The occupation of 10a₁ in H₃CCu from energy bounds alone

H₃CCu has C–Cu in that order along the threefold axis z, and one H in the yz plane. It has C–H = 1.10 Å, C–Cu = 1.90 Å and ∠HCCu = 109°. Ĥ is the Coulomb Hamiltonian of 8 electrons (30 more are frozen) in 8 orbitals: 8a₁² 5e⁴ 9a₁² of Hartree–Fock (RHF) in def2-TZVP, and the span of their 4 most occupied MP2 natural virtuals. Its rounded integrals define a finite-basis problem, not the continuum one. Energies are in mEh, with totals counted from E(RHF) = −1678.520 Eh. The Fock levels are 8a₁ −490 (88% on Cu), 5e −469 (51% on Cu), 9a₁ −307 (61% on C), 10a₁ 352 (67% on Cu), 6e 988 and 11a₁ 1453. Percentages are uncertified weights of orbitals on sets of like atoms and, below, of vectors in excitations i → a of the RHF determinant (only the largest are listed).

ψ is the lowest of 924 ¹A′ states (in Cs), and A is the occupation of 10a₁, the number of electrons in that orbital. Operators are projected on these states. Enclose ⟨A⟩ in ψ from the concavity of the lowest energy of Ĥ + λA, using a sharp floor under the second level and these trial states, found anew at each λ in fixed orbitals: Ritz vectors in the Hartree–Fock determinant's Krylov spaces. Bounds are rounded outwards. Widths are taken from the printed bounds; other table entries, intermediate steps and diagnostics use unrounded values.

As exceptions, the worked example's bounds on ⟨A⟩, its δ, each λ* and ratios quoted in the text come from the printed numbers. The Ritz bound U is rounded up, and Temple's L down.

The RHF value is 0. A's spectrum lies between A₋ = 0 and A₊ = 2. With ψ as a trial state, the lowest ¹A′ level of Ĥ + λA obeys E₀(λ) ≤ E₀(0) + λ⟨A⟩. So ⟨A⟩ is enclosed by a Ritz bound U ≥ E₀(0) and Temple's L = E − σ²/(β − E) ≤ E₀(±λ), where E and σ are a trial state's mean energy and spread. β is the second level (at λ = 0, 46% 9a₁ → 10a₁) rounded down, and is proved by an untimed Cholesky factorization after lifting the lowest state. λ is in mEh.

Krylov 6 (6 functions) has U = −57.31. At λ = 100, L = −54.204 − 16.044²/(426 + 54.204) ≈ −54.8, so ⟨A⟩ ≥ (−54.74 + 57.31)/100 ≈ 0.025. At λ = −100, L = −61.861 − 30.678²/(208 + 61.861) ≈ −65.35, so ⟨A⟩ ≤ (−57.31 + 65.35)/100 ≈ 0.081.
λ | E | σ | β | L | ⟨A⟩
−500 | −225.18 | 248 | −245 | none | –
−200 | −69.35 | 47.1 | 89 | −83.37 | ≤ 0.131
−100 | −61.86 | 30.7 | 208 | −65.35 | ≤ 0.081
−50 | −59.34 | 25.5 | 264 | −61.37 | ≤ 0.082
−20 | −58.08 | 23.1 | 297 | −59.58 | ≤ 0.114
0 | −57.31 | 21.6 | 319 | −58.56 | –
20 | −56.60 | 20.3 | 341 | −57.64 | ≥ −0.017
50 | −55.63 | 18.5 | 373 | −56.43 | ≥ 0.017
100 | −54.20 | 16.0 | 426 | −54.74 | ≥ 0.025
200 | −51.91 | 12.4 | 531 | −52.18 | ≥ 0.025
500 | −47.51 | 6.40 | 833 | −47.56 | ≥ 0.019

Summed over excited states, the uncertified curvature −E₀″(0) is χ = 2×0.0481²/377 (46% 9a₁ → 10a₁) + 2×0.134²/747 (68% 9a₁² → 10a₁²) + 2×0.182²/901 (66% 8a₁ 9a₁ → 10a₁²) + 2×0.0692²/1301 (71% 8a₁² → 10a₁²) + … ≈ 0.000150. If the uncertainty δ = U − L(0) = 1.25 and χ stayed constant, ±λ would give a width of 2δ/λ + χλ, which is least, 0.039, at λ* = √(2.50/0.000150) ≈ 130. At the two best λ, though, E − L is 0.54 and 3.5. Of the actual 0.056, rounding aside, about 63% comes from the errors of L, 29% from curvature and the rest from the error of U. Upper bounds E cannot replace L: doing so at λ = ±10 would claim [0.03613, 0.03752], and miss the true 0.03828.

For each trial space, trying round λ in a range set by λ*, the excitation gap and A's spread, and with the width in units of 0.0383, the distance from RHF's 0 to the uncertified true 0.0383:
trial | dimension | ms each | δ | λ* | best λ tried | lower | upper | width
RHF | 1 | <0.1 | 420 | 2400 | 2000, −100 | A₋ | A₊ | 52
Krylov 2 | 2 | 0.7 | 43 | 760 | 2000, −100 | A₋ | 0.70 | 18
Krylov 4 | 4 | 1 | 9.1 | 350 | 500, −100 | 0.01 | 0.25 | 6.3
Krylov 6 | 6 | 2 | 1.2 | 130 | ±100 | 0.025 | 0.081 | 1.5
Krylov 8 | 8 | 3 | 0.22 | 54 | ±50 | 0.031 | 0.049 | 0.47
Krylov 12 | 12 | 4 | 0.015 | 14 | 20, −10 | 0.0362 | 0.0408 | 0.12
Krylov 16 | 16 | 6 | 0.00030 | 2.0 | ±2 | 0.03798 | 0.03859 | 0.016

From Krylov 6 to Krylov 16, δ shrinks 4000-fold and the width 92-fold. The largest changes of occupation from RHF are 8a₁ −0.022, 5e −0.015, 9a₁ −0.028, 10a₁ +0.038 and 6e +0.016 (uncertified).

Varying C–Cu, with new orbitals, Krylov 16 gives:
C–Cu | RHF value | β − U | δ | λ | lower | upper
1.90 Å | 0 | 377 | 0.00030 | ±2 | 0.03798 | 0.03859
2.10 Å | 0 | 339 | 0.00071 | ±2 | 0.0454 | 0.0466
2.30 Å | 0 | 314 | 0.00047 | ±2 | 0.0582 | 0.0595

So ⟨A⟩ rises at each step from 1.90 Å to 2.30 Å.